Local energies of the spin-(1, ½) Ising bond-alternating chain with a field along x and a field along z

Each cell n ∈ ℤ has spins aₙ and bₙ of lengths 1 and ½ (ħ = 1), and

H = Σₙ [aᶻₙbᶻₙ − 0.5 (bᶻₙaᶻₙ₊₁ + aˣₙ + bˣₙ) − 0.25 (aᶻₙ + bᶻₙ)].

Bound the ground-state energy per cell, e, by Barta's inequality with Jastrow functions.

Bounds are rounded outwards (lower ones down, upper ones and ⟨H⟩ up). Gaps come from the printed bounds.

No off-diagonal element in the z basis is positive. The ground state is then nonnegative, so for any ψ > 0, e is an average of the local energy Hψ/ψ per cell over configurations, and at least its minimum. For spins of length s and z component m, put ψ = φ Π √binomial(2s, s + m). A step from m to m ± 1 then contributes s ∓ m in place of a square root. A pattern lists the sites in the order a₁, b₁, a₂, … and repeats. In patterns, +, 0 and − are m = 1, 0 and −1.

For φ = 1 the local energy is −0.875 on +↑, −1.125 on +↓, −0.625 on 0↓, −0.125 on −↓, −1.25 on +↓0↑ and −1.5 on +↓−↑, and a search of all patterns finds nothing lower than −1.5.

For φ = Πₙ u^(aᶻₙ) v^((aᶻₙ)²), lowering aᶻₙ multiplies φ by u⁻¹ v^(−2aᶻₙ + 1); lowering bᶻₙ, by 1 (with the values before the move).

pattern | local energy | at u = 5/4, v = 5/3
+↑ | −0.375 − 0.5u⁻¹v⁻¹ | −0.6150
+↓ | −0.625 − 0.5u⁻¹v⁻¹ | −0.8650
0↑ | −0.375 − 0.25(u⁻¹v + uv) | −1.2292
0↓ | −0.125 − 0.25(u⁻¹v + uv) | −0.9792
+↓0↑ | −0.75 − 0.25u⁻¹v⁻¹ − 0.125(u⁻¹v + uv) | −1.2971
+↓−↑ | −1 − 0.25(u⁻¹v⁻¹ + uv⁻¹) | −1.3075

Each piece of the local energy depends on at most two consecutive spins, so a configuration is a path through overlapping words, and the lowest is a cycle. The table shows a few, including the lowest from a search of them all, the pattern +↓−↑, so e ≥ −1.3075.

For φ = Πₙ u^(aᶻₙ) v^((aᶻₙ)²) w^(2 aᶻₙbᶻₙ) t^(2 bᶻₙaᶻₙ₊₁), lowering aᶻₙ multiplies φ by u⁻¹ v^(−2aᶻₙ + 1) w^(−2bᶻₙ) t^(−2bᶻₙ₋₁); lowering bᶻₙ, by w^(−2aᶻₙ) t^(−2aᶻₙ₊₁).

pattern | local energy | at u = 4/3, v = 5/4, w = 2/3, t = 5/4
+↑ | −0.125 − 0.5u⁻¹v⁻¹w⁻¹t⁻¹ − 0.25w⁻²t⁻² | −0.8450
+↓ | −0.375 − 0.5u⁻¹v⁻¹wt − 0.25w²t² | −0.7986
0↑ | −0.375 − 0.25(u⁻¹vw⁻¹t⁻¹ + uvwt) | −1.0035
0↓ | −0.125 − 0.25(u⁻¹vwt + uvw⁻¹t⁻¹) | −0.8203
+↑−↓ | 0.75 − 0.25(u⁻¹v⁻¹w⁻¹t + w⁻²t² + uv⁻¹w⁻¹t) | −0.9102
+↓0↑ | −0.5 − 0.25u⁻¹v⁻¹wt⁻¹ − 0.125(u⁻¹vw⁻¹t + t⁻² + w² + uvwt⁻¹) | −1.0464
+↓−↑ | −0.75 − 0.25(u⁻¹v⁻¹wt⁻¹ + w²t⁻² + uv⁻¹wt⁻¹) | −1.0433
0↑0↓ | −0.25 − 0.125(u⁻¹vw⁻¹t + u⁻¹vwt⁻¹ + uvw⁻¹t + uvwt⁻¹) | −1.0340

With words of three spins, the search finds no cycle below the pattern +↓0↑, so e ≥ −1.0464.

A matrix-product state of bond dimension 32 gives e ≤ −0.9754. Each row below optimizes one factor for every product of z components of its type. Distances count places in the order above. The factors printed above were simplified, so a row of the same type can do better. A gap is the distance to −0.9754 as a fraction of |e| ≈ 0.9754.

products | factors | e ≥ | gap | some lowest patterns | ⟨H⟩ in ψ | time
one site | 3 | −1.302 | 33% | +↓0↑, +↓−↑ | −0.739 | 0.01 s
pairs, distance ≤ 1 | 5 | −1.035 | 6.1% | +↑−↓, +↓0↑, +↓−↑ | −0.949 | 0.02 s
pairs, distance ≤ 2 | 7 | −1.013 | 3.9% | +↑, +↓, +↓0↑ | −0.960 | 0.04 s
pairs, distance ≤ 3 | 9 | −1.009 | 3.4% | +↑, +↓, +↑−↑ | −0.960 | 0.07 s
pairs, distance ≤ 4 | 11 | −1.006 | 3.1% | +↓0↑, +↓−↑, +↓0↑+↓−↑ | −0.961 | 0.2 s
pairs, distance ≤ 5 | 13 | −1.005 | 3.0% | +↑−↑, +↓0↑, +↓+↓−↑0↑ | not computed | 0.7 s
degree ≤ 4, distance ≤ 1 | 7 | −1.032 | 5.8% | +↑0↓, +↑−↓, +↓0↑ | −0.949 | 0.03 s
degree ≤ 4, distance ≤ 2 | 17 | −0.999 | 2.4% | +↓, 0↑, +↓0↑ | −0.963 | 0.1 s

So local energies and that state give −0.999 ≤ e ≤ −0.9754. The lower bound comes from the optimized factors of the row “degree ≤ 4, distance ≤ 2”, by a separate certificate that is not printed. For comparison, locally translation-invariant density matrices on five spins give e ≥ −0.9827 (0.2 s), a gap of 0.0073, which is 3.2 times narrower than the 0.0236 of local energies. Altogether, with those density matrices, −0.9827 ≤ e ≤ −0.9754.